Two strictly correlated electrons in a triple dot

In the continuous plane, the density ρ is a sum of normalized Gaussians ∝ exp(−a|r − R|²) with centres R on the z axis: weight 0.8 with a = 1 at z = 0, weight 0.4 with a = 0.5 at z = 2 and weight 0.8 with a = 4 at z = 4. At distance d the two electrons repel with 1/d. V is the least mean repulsion of any plan, a joint distribution of their positions with density ρ.

Bounds on V are rounded outwards (lower ones down, upper ones up). Percentages come from the printed numbers.

Let s be the distance from the z axis. Each electron has ⟨z⟩ = 2, a variance of 3.65 in z, and ⟨s²⟩ = 0.450. The mean d² is at most 4(3.65 + 0.450), which would need a fixed centre of mass. As 1/d is falling and convex in d², V ≥ 0.2469, which misses by 6.9% of V (in percentages, the best upper bound below stands for V). Independent electrons would repel by 0.906 (uncertified).

Putting them on opposite sides of the axis keeps ρ and maximizes d² = (z − z′)² + (s + s′)², which leaves a transport problem in the half-plane of (z, s). On a mesh, a plan that pairs cells gives an upper bound. A bilinear Kantorovich potential with u(r) + u(r′) ≤ 1/d everywhere gives V ≥ ∫ρu. Both allow for the curvature of 1/d, at most 2/d³, inside the cells, and for the density beyond the mesh.
cells | V ≥ | V ≤ | gap/V | time
18×6 | 0.2478 | 0.2680 | 7.6% | 0.2 s
30×10 | 0.2617 | 0.2661 | 1.7% | 0.3 s
48×16 | 0.26419 | 0.26547 | 0.48% | 1 s
72×24 | 0.26477 | 0.26529 | 0.20% | 10 s
108×36 | 0.264967 | 0.265204 | 0.089% | 77 s

Moving the dots, with their shapes fixed (72×24 cells):
centres | V ≥ | V ≤
0, 0.5, 1 | 0.5701 | 0.5730
0, 1, 2 | 0.4289 | 0.4304
0, 3, 6 | 0.1904 | 0.1908

The rest is uncertified, from the finest mesh. For an electron at a given z, the table has the density per unit length, the mean number to its left, its partner's mean position and distance, u on and off the axis, and half the Hartree potential on the axis, which an independent partner would give. Only the potentials' slopes are comparable.
z | per length | number to the left | partner's z | distance | u, s = 0 | u, s = 0.5 | ½v_H
−1 | 0.17 | 0.06 | 3.0 | 4.1 | 0.047 | 0.044 | 0.61
−0.5 | 0.36 | 0.19 | 3.5 | 4.2 | 0.074 | 0.071 | 0.81
0 | 0.47 | 0.41 | 3.8 | 4.0 | 0.103 | 0.101 | 0.93
0.5 | 0.40 | 0.63 | 4.0 | 3.7 | 0.137 | 0.133 | 0.90
1 | 0.26 | 0.80 | 4.2 | 3.5 | 0.176 | 0.170 | 0.79
1.5 | 0.19 | 0.91 | 4.1 | 3.2 | 0.222 | 0.214 | 0.71
2 | 0.17 | 1.00 | 1.2 | 3.6 | 0.266 | 0.256 | 0.67
2.5 | 0.14 | 1.08 | −0.1 | 3.6 | 0.234 | 0.227 | 0.68
3 | 0.11 | 1.14 | −0.2 | 3.8 | 0.203 | 0.197 | 0.77
3.5 | 0.38 | 1.24 | −0.4 | 4.2 | 0.175 | 0.170 | 1.19
4 | 0.92 | 1.59 | 0.2 | 3.9 | 0.147 | 0.140 | 1.64
4.5 | 0.34 | 1.93 | 1.3 | 3.3 | 0.110 | 0.102 | 1.09

The plan has a correlation coefficient of −0.78 along the axis and −0.81 across it. Its mean d² is 14.589, against the limit of 16.4, and d has mean 3.8042 and spread 0.34. With 1.14 electrons below z = 3, both lie on one side of it with probability 0.14; the least possible is 0.14, and independence gives 0.51.